Five quantum particles joined as a network of 7 bonds: bounds from springs

Five distinguishable particles of mass 1 move in the three-dimensional continuum at zero total momentum. They are bonded along 15, 23, 24, 25, 34, 35, 45, and H = Σpᵢ²/2mᵢ + Σ_bonds v(r), with ħ = 1. Bound the ground-state energy E for v = ln r and v = r⁶.

Bounds are rounded outwards (lower ones down, upper ones up), and the constants in their formulas in the safe direction; error margins can move even an exact value by one in its last digit. Percentages come from the printed numbers.

If the kinetic energy is at least Σap², with each p conjugate to its bond, then E is at least the sum of the lowest levels e(a) of ap² + v. The naive split divides each particle's 1/2m equally among its bonds. Any springs kr²/2 on the bonds give a split that wastes nothing: if their ground state has ⟨r²⟩ = (3/2)D on a bond, then a = kD²/2 and p = Σₗ⟨rₗ·r⟩pₗ/⟨r²⟩ (optimized Hall–Post). In the tables D, a and e are rounded down in turn, and sums count each bond of a row. For k = 1 the normal modes' z = ω² solve (z − 1)(z − 4)²(z − 5) = 0, and are 1, 4, 4, 5, so Σω = ΣD ≈ 7.236.
bonds | naive a | D | a
15 | 1/2 + 1/8 = 5/8 | 1.30901 | 0.85675
23, 24, 34 | 1/6 + 1/6 = 1/3 | 0.99999 | 0.49999
25, 35, 45 | 1/6 + 1/8 = 7/24 | 0.97568 | 0.47597

For v = ln r, scaling gives e(a) ≥ 1.04433 + (ln a)/2. The best springs obey k ∝ 1/D, solved by iteration (0.03 s) and rounded.
bond | naive e | e at k = 1 | tuned k | D | a | e
15 | 0.8093 | 0.96702 | 0.59 | 1.67320 | 0.82588 | 0.94867
23 (×3) | 0.4950 | 0.69774 | 0.98 | 1.00758 | 0.49745 | 0.69519
25 (×3) | 0.4282 | 0.67312 | 1 | 0.98518 | 0.48528 | 0.68281
Summing over bonds gives E ≥ 3.5789 (naive), 5.07960 (k = 1) and 5.08267 (tuned k). Parabolas α + 0.457 kr²/2 that touch v lie above it, so envelope theory gives Σα + (3/2)Σω ≤ −0.4651 + 10.3576 × √0.457, and E ≤ 6.5369. A Gaussian with variances sD has ⟨H⟩ ≤ 2.5894/s + 3.5 ln s + 2.8001, so E ≤ 5.2455 at s = 0.74. Write it as exp(−ρ²/4s). Any function of this hyperradius ρ sees at most −0.86314∇² + 7 ln ρ − 5.5973 in 12 dimensions, the operator that reproduces those terms, so E ≤ 5.1980. A sum of 50 Gaussians reaches 5.1462 (7.5 s).
Thus 5.08267 ≤ E ≤ 5.1462. Relative to ⟨T⟩ = 3.5, the three splits fall short by 45%, 1.9% and 1.8%, and the envelope misses by 40%. Tuning the springs closes 5% of the gap left at k = 1.

For v = r⁶, scaling gives e(a) ≥ 4.33859 a^(3/4). The best springs obey k ∝ D², solved by iteration (0.03 s) and rounded.
bond | naive e | e at k = 1 | tuned k | D | a | e
15 | 3.049 | 3.86357 | 1 | 1.32267 | 0.87472 | 3.92419
23 (×3) | 1.903 | 2.57970 | 0.76 | 1.15278 | 0.50498 | 2.59898
25 (×3) | 1.721 | 2.48618 | 0.73 | 1.13030 | 0.46631 | 2.44824
Summing over bonds gives E ≥ 13.921 (naive), 19.06121 (k = 1) and 19.06585 (tuned k). Parabolas α + 4.86 kr²/2 that touch v lie below it, so envelope theory gives Σα + (3/2)Σω ≥ −7.085 + 9.639 × √4.86, and E ≥ 14.164. A Gaussian with variances sD has ⟨H⟩ ≤ 2.4099/s + 1180.5 s³, so E ≤ 19.895 at s = 0.162. Functions of its hyperradius see at most −0.80330∇² + 0.43918 ρ⁶ in 12 dimensions, so E ≤ 19.560. A sum of 50 Gaussians reaches 19.305 (1.7 s).
Thus 19.06585 ≤ E ≤ 19.305. Relative to the best upper bound, the three splits fall short by 28%, 1.3% and 1.2%, and the envelope misses by 27%. Tuning the springs closes 2% of the gap left at k = 1.